Replacing an exponential by a rational function for a Yukawa well in three dimensions

(a) A particle in three dimensions has H = −∇² + V with V = −1/r − 8e^(−r)/r (ħ²/2m = 1). E₀ is its lowest energy. Enclose E₀ using only rational arithmetic for the lower bound.
(b) As in (a), with V = −4/r − 8e^(−r)/r.

Bounds are rounded outwards (lower ones down, upper ones up). Gaps and percentages come from the rounded numbers as printed.

(a) The ground state has no node, so work among radial states. Here ∇²ψ = ψ″ + 2ψ′/r, with weight r².

For real W(r), integrating ‖ψ′ + Wψ‖² by parts gives H = A†A + U, with A = d/dr + W and U = V + div W − W², where div W = W′ + 2W/r (it is enough to treat ψ that vanish near r = 0). As A†A ≥ 0, E₀ ≥ inf U, and a number lies under U if the difference can be written with no negative term. Cutting the series of e^r makes the well deeper, so V may be replaced by a rational function under it.

With V ≥ −1/r − 8/(r + r²) and W = (60r + 73)/(16(r + 1)),
  div W − W² = −(3600r³ + 6840r² + 1281r − 2336)/(256r(r + 1)²)
  r(r + 1)²(U + 43/3) = 13r³/48 + 91r²/96 − 515r/768 + 1/8 = (r − 1/3)²(13r/48 + 9/8) + r²/288 + 341r/6912 ≥ 0
so E₀ ≥ −43/3 > −14.3334.

With V ≥ −1/r − 8/(r + r² + r³/2) and W = (37r + 46)/(10(r + 1)),
  div W − W² = −(1369r³ + 2664r² + 546r − 920)/(100r(r + 1)²)
  r(r + 1)²(r² + 2r + 2)(U + 344/25) = 7r⁵/100 + r⁴/50 + 31r³/5 + 114r²/25 − 3r + 2/5 = (r − 1/4)²(7r³/100 + 11r²/200 + 9957r/1600 + 9069/1600) + 2(r − 3/20)² + 231r/5120 + 19/25600 ≥ 0
so E₀ ≥ −344/25 = −13.76.

Upper bound. With the true V, ψ = e^(−ar) has ⟨H⟩ = a² − a − 8a(2a/(2a + 1))², least near a = 4.38. For a = 13/3, E₀ ≤ 169/9 − 13/3 − (104/3)(26/29)² < −13.4207.

So −13.7600 ≤ E₀ ≤ −13.4207, a gap of 1.8% of the kinetic energy (19.2). Numerically (uncertified) E₀ ≈ −13.42671. On the same scale the lower bounds −14.3334 and −13.7600 miss it by 4.7% and 1.7%, and the upper by 0.031%.

(b) With V ≥ −4/r − 8/(r + r²) and W = (162r + 181)/(30(r + 1)),
  div W − W² = −(26244r³ + 48924r² + 12751r − 10860)/(900r(r + 1)²)
  r(r + 1)²(U + 89/3) = 38r³/75 + 73r²/75 − 451r/900 + 1/15 = (r − 1/4)²(38r/75 + 16/15) + 4r²/25 + r/1800 ≥ 0
so E₀ ≥ −89/3 > −29.667.

With V ≥ −4/r − 8/(r + r² + r³/2) and W = (108r + 121)/(20(r + 1)),
  div W − W² = −(11664r³ + 21816r² + 5741r − 4840)/(400r(r + 1)²)
  r(r + 1)²(r² + 2r + 2)(U + 175/6) = r⁵/150 − 29r⁴/150 + 7697r³/1200 + 1063r²/200 − 1303r/600 + 1/5 = (1/150)r³(r − 29/2)² + (r − 1/6)²(401r/80 + 8383/1200) + 17r/960 + 257/43200 ≥ 0
so E₀ ≥ −175/6 > −29.167.

Upper bound. With the true V, ψ = e^(−ar) has ⟨H⟩ = a² − 4a − 8a(2a/(2a + 1))², least near a = 5.93. For a = 6, E₀ ≤ 36 − 24 − 48(12/13)² = −4884/169 < −28.899.

So −29.167 ≤ E₀ ≤ −28.899, a gap of 0.76% of the kinetic energy (35.2). Numerically (uncertified) E₀ ≈ −28.9053. On the same scale the lower bounds −29.667 and −29.167 miss it by 2.2% and 0.74%, and the upper by 0.018%.